Lower bounds from smaller clusters, for charges (+1, −1, +3, −3) of masses (5, 5, 3, 1)

Four point charges move in continuous three-dimensional space, with H = Σ pᵢ²/2mᵢ + Σᵢ<ⱼ qᵢqⱼ/rᵢⱼ and ħ = 1. Particles 1 to 4 have charges +1, −1, +3, −3 and masses 5, 5, 3, 1. E is the bottom of the spectrum, at zero total momentum. Labels such as 12 name groups of particles. Bound E by splitting H.

Bounds are rounded outwards (lower ones down, upper ones up). Gaps, and percentages of them, come from the printed numbers.

If H is split into pieces, E is at least the sum of their ground energies. An attraction −g/r with kinetic energy νk²/2, where the momentum k is conjugate to the separation, has the ground energy −g²/(2ν). An isolated pair has ν = 1/mᵢ + 1/mⱼ:
attracting pairs | g | ν | energy alone
12 | 1 | 0.4 | −1.25
14 | 3 | 1.2 | −3.75
23 | 3 | 8/15 | −8.438
34 | 9 | 4/3 | −30.38

Drop the repulsions (13, 24) and divide each particle's kinetic energy equally among its attractions. Rounded down, the pairs get ν₁₂ = 0.2; ν₁₄ = 0.6; ν₂₃ = 4/15; ν₃₄ = 2/3, so E ≥ −½[1/0.2 + 9/0.6 + 9/(4/15) + 81/(2/3)] ≥ −87.63. Better, particle 1 gives 0.31 to 12 and 0.69 to 14; 2 gives 0.23 to 12 and 0.77 to 23; 3 gives 0.52 to 23 and 0.48 to 34; 4 gives 0.19 to 14 and 0.81 to 34. Then ν₁₂ = 0.108; ν₁₄ = 0.328; ν₂₃ = 0.3273; ν₃₄ = 0.97, and E ≥ −½[1/0.108 + 9/0.328 + 9/0.3273 + 81/0.97] ≥ −73.86.

At zero total momentum p₁ can be eliminated, and any combination Σcₙpₙ with cⱼ − cᵢ = 1 (and c₁ = 0) is conjugate to the separation of i and j. A semidefinite program picks
k₁₂ = p₂ + 0.634p₃ + 0.564p₄, ν₁₂ = 0.1663
k₁₄ = 0.456p₂ + 0.631p₃ + p₄, ν₁₄ = 0.555
k₂₃ = −0.495p₂ + 0.505p₃ + 0.294p₄, ν₂₃ = 0.428
k₃₄ = −0.102p₂ − 0.331p₃ + 0.669p₄, ν₃₄ = 1.236
To three decimals, Σνk² is 0.399p₂² + 0.532p₃² + 1.198p₄² + 0.4p₂·p₃ + 0.4p₂·p₄ + 0.399p₃·p₄, and twice the kinetic energy is 0.4p₂² + 0.533p₃² + 1.2p₄² + 0.4p₂·p₃ + 0.4p₂·p₄ + 0.4p₃·p₄. Unrounded, the latter minus the former is positive semidefinite. So E ≥ −½[1/0.1663 + 9/0.555 + 9/0.428 + 81/1.236] ≥ −54.40.

A triple can also keep part of a repulsion. Each takes a positive part of the kinetic form, which fixes its three ν (rounded here, with their shares of the isolated values; the rest of each is spent in triples that lack that pair). Its energy is at least inf (hφ)/φ for its Hamiltonian h and any φ > 0 (Barta). Here log φ is a polynomial of 255 terms in compactified distances, and Bernstein expansions verify the infimum. With optimized shares:
124: potential −0.64/r₁₂ − 0.12/r₁₄ + 0.09/r₂₄, with ν₁₂ = 0.2386 (60%), ν₁₄ = 0.1354 (11%), ν₂₄ = 0.0189 (1.6%). Its pair 12 alone would have −0.858, and the triple is above −0.899.
123: potential −0.36/r₁₂ − 0.09/r₂₃ + 0.09/r₁₃, with ν₁₂ = 0.12867 (32%), ν₂₃ = 0.03996 (7.5%), ν₁₃ = 0.03675 (6.9%). Its pair 12 alone would have −0.504, and the triple is above −0.514.
234: potential −2.91/r₂₃ − 4.14/r₃₄ + 2.91/r₂₄, with ν₂₃ = 0.4599 (86%), ν₃₄ = 0.6011 (45%), ν₂₄ = 0.4357 (36%). Its pair 34 alone would have −14.26, and the triple is above −14.363.
134: potential −2.88/r₁₄ − 4.86/r₃₄ + 2.91/r₁₃, with ν₁₄ = 0.7276 (61%), ν₃₄ = 0.7322 (55%), ν₁₃ = 0.0505 (9.5%). Its pair 34 alone would have −16.13, and the triple is above −16.172.
So E ≥ −0.899 − 0.514 − 14.363 − 16.172 ≥ −31.95.

From above, the separately calculated fragments 12 + 34 give E ≤ −31.62, which 200 correlated Gaussians don't improve. Relative to that energy:
pieces | E ≥ | gap | seconds
pairs, equal shares | −87.63 | 177% | –
pairs, tuned shares | −73.86 | 134% | –
pairs, mixed momenta | −54.40 | 72% | 0.03
triples | −31.95 | 1.0% | 80
Thus −31.95 ≤ E ≤ −31.62, from the row for triples. Triples close 99% of the gap that pairs leave.

The rest is uncertified. The triples' own trial energies add up to −31.84, so up to about 33% of their gap comes from bounding them, and the rest from the splitting. With the repulsions dropped, the best triples would give about −53.2. The last column is the loss, relative to |E|, of the best splitting without that triple and its copies.
triple | loss without it
124 | under 0.5%
123 | under 0.5%
234 | 27%
134 | 24%